From density inequalities to an energy bound: Th⁴²⁺

Th⁴²⁺ (cadmium-like thorium) has 48 electrons and a fixed nucleus, with H = Σᵢ(−½∇ᵢ² − 90/rᵢ) + W (continuum, nonrelativistic, atomic units), where W sums 1/rᵢⱼ over 1128 pairs. A state with density ρ has kinetic energy T ≥ K∫ρ^(5/3) with K = 2.235 (Lieb–Thirring, with Frank, Hundertmark, Jex and Nam's constant), and ⟨W⟩ ≥ D(ρ) − C∫ρ^(4/3) with C = 1.68 (Lieb–Oxford), where D is the Hartree energy. Use them to bound Th⁴²⁺'s lowest energy E.

Bounds are rounded outwards (lower ones down, upper ones up). Gaps and percentages come from the printed numbers.

The Hartree–Fock determinant [Kr] 4d¹⁰ 4f² ³H gives E ≤ −23290. It has T = 23291 against K∫ρ^(5/3) = 17248, and a repulsion 345 below its Hartree energy against the allowance C∫ρ^(4/3) = 751 (ρ spherically averaged). So Lieb–Thirring gives away 6043, or 26% of T, and Lieb–Oxford 406.

Without W, Lieb–Thirring gives E ≥ −1.471 × 90² × 48^(1/3) ≥ −43303, where the exact shells give −90²(2/2 + 8/8 + 18/18 + 20/32) ≥ −29363. To keep W, use D(ρ) ≥ ∫Vρ − D(σ), which drops D(ρ − σ) ≥ 0. Here σ is a sum of Gaussians of charges q and radii a, with the potential V = Σq erf(r/a)/r. Then E ≥ 48μ − D(σ) + ∫min[Kρ^(5/3) − Cρ^(4/3) − (90/r − V + μ)ρ], minimized over ρ at each point. With (q, a) = (0.64, 0.0045), (3.8, 0.021), (13.4, 0.066), (30.1, 0.18) and μ = −94, E ≥ −35653. That is still 6290 below the bare shells.

Instead, apply Lieb–Thirring only to a share ε of T, just to tame the concave term, and keep the rest exact. As f(ρ) = εKρ^(5/3) − Cρ^(4/3) ≥ −C²ρ/(4εK), that costs about εT + 48C²/(4εK) = 23291ε + 15.2/ε, which suggests ε ≈ 0.026. The full bound is best at ε = 0.025, which leaves 48 electrons in h = −0.4875∇² − 90/r + V − C²/(0.1K), a shift of about 12.6. Then (q, a) = (1.2, 0.0095), (5, 0.037), (15.2, 0.099), (26.6, 0.27) gives D(σ) ≤ 5772.56 (the unrounded sum of self-energies near 60.5, 270, 931, 1045 and cross terms near 177, 207, 133, 811, 551, 1586) and, per electron, the lower bounds 1s² −3661.29, 2s² −690.25, 2p⁶ −668.59, 3s² −227.44, 3p⁶ −217.30, 3d¹⁰ −198.54, 4s² −105.75, 4p⁶ −101.17, 4d¹⁰ −92.88, 4f² −82.26, so E ≥ −18370.54 − 5772.56 ≥ −24144.

A better line under f is a tangent to its convex envelope g, taken at the local value of σ: f(ρ) ≥ g(σ) + g′(σ)(ρ − σ). For ε = 0.035, g = f above ρ = (C/(2εK))³ = 1238, where the determinant has about 13 electrons. Now h = −0.4825∇² − 90/r + V + g′(σ), with (q, a) = (0.14, 0.0048), (1.2, 0.011), (5.1, 0.039), (15.1, 0.1), (26.5, 0.27). The tables give its terms at a few radii (adding V's parts as rounded), and then its filled levels beside the unscreened ones.

r | σ | V | g′(σ)
0.01 | 91200 | 14 + 96 + 144 + 170 + 111 = 535 | 163
0.02 | 20700 | 7 + 59 + 136 + 168 + 111 = 481 | 36.8
0.05 | 5330 | 3 + 24 + 95 + 157 + 109 = 388 | 0.653
0.1 | 1230 | 1 + 12 + 51 + 127 + 106 = 297 | −9.02
0.2 | 189 | 0.7 + 6.0 + 25.5 + 75.1 + 93.4 = 200.7 | −9.02
0.5 | 7.84 | 0.3 + 2.4 + 10.2 + 30.2 + 52.5 = 95.6 | −9.02
1 | under 0.001 | 0.1 + 1.2 + 5.1 + 15.1 + 26.5 = 48.0 | −9.02

subshell | electrons | −90²/(1.93n²) | determinant's orbital energy | level ≥
1s | 2 | −4197 | −3616 | −3568.99
2s | 2 | −1049 | −684 | −680.08
2p | 6 | −1049 | −663 | −661.44
3s | 2 | −466 | −221 | −223.50
3p | 6 | −466 | −211 | −214.33
3d | 10 | −466 | −192 | −196.98
4s | 2 | −262 | −96.9 | −102.34
4p | 6 | −262 | −92.1 | −98.05
4d | 10 | −262 | −83.3 | −90.10
4f | 2 | −262 | −73.0 | −79.58

With D(σ) ≤ 5786.03 (the unrounded sum of self-energies near 1.63, 52.2, 266, 910, 1038 and cross terms near 15.8, 20.5, 23.8, 15.5, 170, 203, 133, 810, 559, 1568) and ∫[σg′(σ) − g(σ)] ≤ 201.36, E ≥ −18022.70 − 5786.03 − 201.36 ≥ −24011. Other shares, with σ refitted, give:

ε | constant shift: E ≥ | tangent: E ≥ | gain
0.009 | −24841 | −24838 | 3
0.02 | −24175 | −24120 | 55
0.07 | −24893 | −24156 | 737
0.1 | −25650 | −24343 | 1307

Evaluating each step in the determinant splits the gap (uncertified):

step | constant, ε = 0.025 | tangent, ε = 0.035
Lieb–Oxford | 406 | 406
Lieb–Thirring on εT | 151 | 212
replacing f by a line | 287 | 95
D(ρ − σ) | 1 | 1
the rest (orbital relaxation, mesh and rounding) | 9 | 7

The pointwise, constant and tangent bounds miss the determinant by 53%, 3.7% and 3.1% of its energy. In the last, Lieb–Oxford causes 56% of the gap. The bound −24011 closes 88% of the bare shells' gap. Onsager's smearing, which needs no share of T, gives the best bound, E ≥ −23618. The pointwise, constant and tangent bounds took 0.3, 0.8 and 5 seconds, but the constant one started from the σ of Onsager's bound, which took 3.